Electron capture from He⁺ (n = 2) into V²²⁺ (n = 15)

An electron in ℝ³ has H = −½Δ − 23/r_A − 2/r_B in atomic units, with A and B fixed R apart. In ξ = (r_A+r_B)/R and η = (r_B−r_A)/R, the level 16uσ of VHe²⁴⁺ has axial angular momentum m = 0, no node in ξ and 15 nodes in η, and 17vσ has one more in η (the names are those of the united atom). How close do their energies E come for 25 ≤ R ≤ 35?

Bounds are rounded outwards (lower ones down, upper ones up). Percentages and the tables' bounds on the gap come from the printed numbers.

A's n = 15 parabolic state with n₁ = 0, n₂ = 14 has E ≈ −1.176 − 2/R − 630/(23R²) − 404.9/R³, and B's n = 2 state with n₂ = 1 has E ≈ −1/2 − 23/R − 69/(2R²) − 69/(2R³). To order 1/R these uncertified curves meet at 21/(152/225) = 31.1, and with all their terms at 30.9. Their combinations have 14 + 1 = 15 or 16 nodes in η.

With E = −2p²/R², 2r_Ar_B(H−E) is the sum of X = −∂(ξ²−1)∂ + p²(ξ²−1) − 25Rξ on ξ > 1 and Y = −∂(1−η²)∂ + p²(1−η²) − 21Rη on |η| < 1. Both levels use X's lowest eigenvalue α, with Y's 16th or 17th β. Those never coincide, so 16uσ and 17vσ can't cross. As α + β grows with p and vanishes at a level, the level is above a trial energy exactly when α + β > 0 there. On Laguerre and Legendre series, X and Y are diagonal plus a sum of squares. Dropping the squares beyond a cut gives exact floors under α and β, and zeroing the coefficients beyond it gives ceilings.
At R = 30.25 and p = 24.43, 16uσ has α ≤ −724.9 and β ≤ 724.6, so α + β ≤ −0.3, and 17vσ has α ≥ −725.0 and β ≥ 725.2, so α + β ≥ 0.2. In Y, 596.8(1−η²) − 635.3η crests at η = −0.53 with the value 765.9, 41.4 above 16uσ's β ≈ 724.5, so the electron has to tunnel from B to A.

At 30.25, cuts at N Laguerre and L Legendre terms give:
N | L | 16uσ | 17vσ | apart by at least | time
3 | 32 | [−2.64, −1.30] | [−2.19, −1.21] | overlap | 30 ms
3 | 35 | [−1.69, −1.30] | [−1.48, −1.26] | overlap | 30 ms
4 | 38 | [−1.325, −1.304] | [−1.305, −1.296] | overlap | 40 ms
4 | 41 | [−1.30690, −1.30590] | [−1.30334, −1.30256] | 0.00256 | 40 ms
4 | 45 | [−1.30617, −1.30608] | [−1.30285, −1.30276] | 0.00323 | 40 ms
5 | 45 | [−1.30610, −1.30609] | [−1.30277, −1.30276] | 0.00332 | 40 ms

From 25 to 35 the two trade places. The last column has each one's probability (uncertified) of being on B's side of the crest in Y's potential.
R | 16uσ | 17vσ | gap ≤ | on B
25 | [−1.49, −1.48] | [−1.38, −1.37] | 0.12 | 0.87, 0.11
29.8 | [−1.3179, −1.3178] | [−1.3083, −1.3082] | 0.0097 | 0.94, 0.06
30.1 | [−1.3096, −1.3095] | [−1.3051, −1.3050] | 0.0046 | 0.79, 0.21
30.25 | [−1.306092, −1.306091] | [−1.302764, −1.302763] | 0.00333 | 0.46, 0.54
30.4 | [−1.3039, −1.3038] | [−1.2995, −1.2994] | 0.0045 | 0.14, 0.86
30.7 | [−1.3008, −1.3007] | [−1.2916, −1.2915] | 0.0093 | 0.02, 0.98
35 | [−1.273, −1.272] | [−1.189, −1.188] | 0.085 | <0.01, >0.99

A table says nothing between its rows, but the product RE falls as R grows, by the virial theorem. So on a stretch [x, y] the gap is at least (y × 17vσ's floor at y − x × 16uσ's ceiling at x)/y. For instance,
on [33, 35], (33×1.283 − 35×1.189)/35 ≥ 0.0206;
on [31.9, 33], (31.9×1.291 − 33×1.233)/33 ≥ 0.0149;
on [31.2, 31.9], (31.2×1.296 − 31.9×1.26)/31.9 ≥ 0.00756;
on [30.283, 30.329], (30.283×1.3054 − 30.329×1.3012)/30.329 ≥ 0.00222;
on [30.241, 30.283], (30.241×1.3062 − 30.283×1.3022)/30.283 ≥ 0.00218;
on [30.196, 30.241], (30.196×1.3072 − 30.241×1.303)/30.241 ≥ 0.00225;
on [25.5, 27.9], (25.5×1.467 − 27.9×1.331)/27.9 ≥ 0.00980;
on [25, 25.5], (25×1.487 − 25.5×1.366)/25.5 ≥ 0.0918.
19 stretches prove a gap of at least 0.00200, 31 stretches (1.5 s) prove 0.00300, and 64 stretches (3.4 s) prove 0.00327. So the least gap is in [0.00327, 0.00333], which fixes it to 1.8%; its top end is 0.67% of He⁺'s n = 2 binding energy.

The slopes of the two series differ by 21/R² + 14.2/R³ − 1111/R⁴ = 0.0221 at R = 30.3. With that, Landau–Zener theory (no bound) gives even odds of capture in one passage at the radial speed π(0.00333)²/(2 ln 2 × 0.0221) = 0.0011.